Building the Kantorovich potential of three electrons on 8 sites of a triangular lattice

A finite lattice model has three electrons, at most one per site. Along two unit vectors at 60°, the sites are A (2,0), B (3,0), C (1,1), D (3,1), E (1,2), F (2,2), G (0,3), H (1,3):

   A B
  C   D
   E F
  G H

The Coulomb pair energy 60/r is rounded to w = 60, 35, 30, 23, 20 at squared distances r² = 1, 3, 4, 7, 9. The mean occupations are ρ = A 0.2, B 0.2, C 0.2, D 0.2, E 0.4, F 0.4, G 0.8, H 0.6. A plan is a mixture of configurations (lists of occupied sites) with these means, and V is the least mean repulsion of any plan. No quantum state with these occupations has less.

The pair energies are
   B  C  D  E  F  G  H
A 60 60 35 35 30 23 23
B    35 60 30 35 20 23
C       30 60 35 35 30
D          35 60 23 30
E             60 60 60
F                35 60
G                   60

Given any potential u on the sites, call a configuration's repulsion minus its sum of u its net energy. If c is the lowest of the 56 net energies, averaging gives V ≥ c + Σ u_i ρ_i. Start from the Fermi–Amaldi potential, 2/3 of Σ_{j≠i} w_ij ρ_j, rounded: u = A 59, B 58, C 73, D 66, E 93, F 80, G 63, H 78. The lowest is CDH, with c = 90 − 73 − 66 − 78 = −127, so V ≥ −127 + 217.6 = 90.6.

If every lowest configuration has at most k electrons in a set S, but ρ(S) > k, raising u on S by δ gains δ(ρ(S) − k), until a fuller configuration ties. Each step scans many sets for an S with a large gain. It lists the configurations that are lowest, then one that ties with them soonest and its present net energy.
1. S = EG has ρ = 1.2 but gets none from CDH. BEH has 1 there, at 113 − 58 − 93 − 78 = −116, so δ = 11. Now u = (59, 58, 73, 66, 104, 80, 74, 78), c = −127, V ≥ 103.8.
2. S = GH has ρ = 1.4 but gets 1 from BEH, CDH. BGH has 2 there, at 103 − 58 − 74 − 78 = −107, so δ = 20. Now u = (59, 58, 73, 66, 104, 80, 94, 98), c = −147, V ≥ 111.8.
3. S = EFGH has ρ = 2.2 but gets at most 2 from BEH, BGH, CDH. EFG has 3 there, at 155 − 104 − 80 − 94 = −123, so δ = 24. Now u = (59, 58, 73, 66, 128, 104, 118, 122), c = −195, V ≥ 116.6.
4. S = ACDFH has ρ = 1.6 but gets 1 from BEH, BGH, EFG. AFG has 2 there, at 88 − 59 − 104 − 118 = −193, so δ = 2. Now u = (61, 58, 75, 68, 128, 106, 118, 124), c = −197, V ≥ 117.8.
5. S = C has ρ = 0.2 but gets none from AFG, AGH, BEH, BGH, DGH, EFG. CFG has 1 there, at 105 − 75 − 106 − 118 = −194, so δ = 3. Now u = (61, 58, 78, 68, 128, 106, 118, 124), c = −197, V ≥ 118.4.

The lowest configurations can now be mixed into ρ, and such a plan attains the bound:
probability | configuration | repulsion | sum of u
0.2 | AGH | 23 + 23 + 60 = 106 | 303
0.2 | BEH | 30 + 23 + 60 = 113 | 310
0.2 | CFG | 35 + 35 + 35 = 105 | 302
0.2 | DGH | 23 + 30 + 60 = 113 | 310
0.2 | EFG | 60 + 60 + 35 = 155 | 352
Hence V = 0.2·106 + 0.2·113 + 0.2·105 + 0.2·113 + 0.2·155 = 118.4, which is 44.88 below the mean field, Σ_{i<j} w_ij ρ_i ρ_j = 163.28. Relative to that 44.88, the gap was 62% initially, 33% after step 1, 4.0% after step 3 and 1.3% after step 4.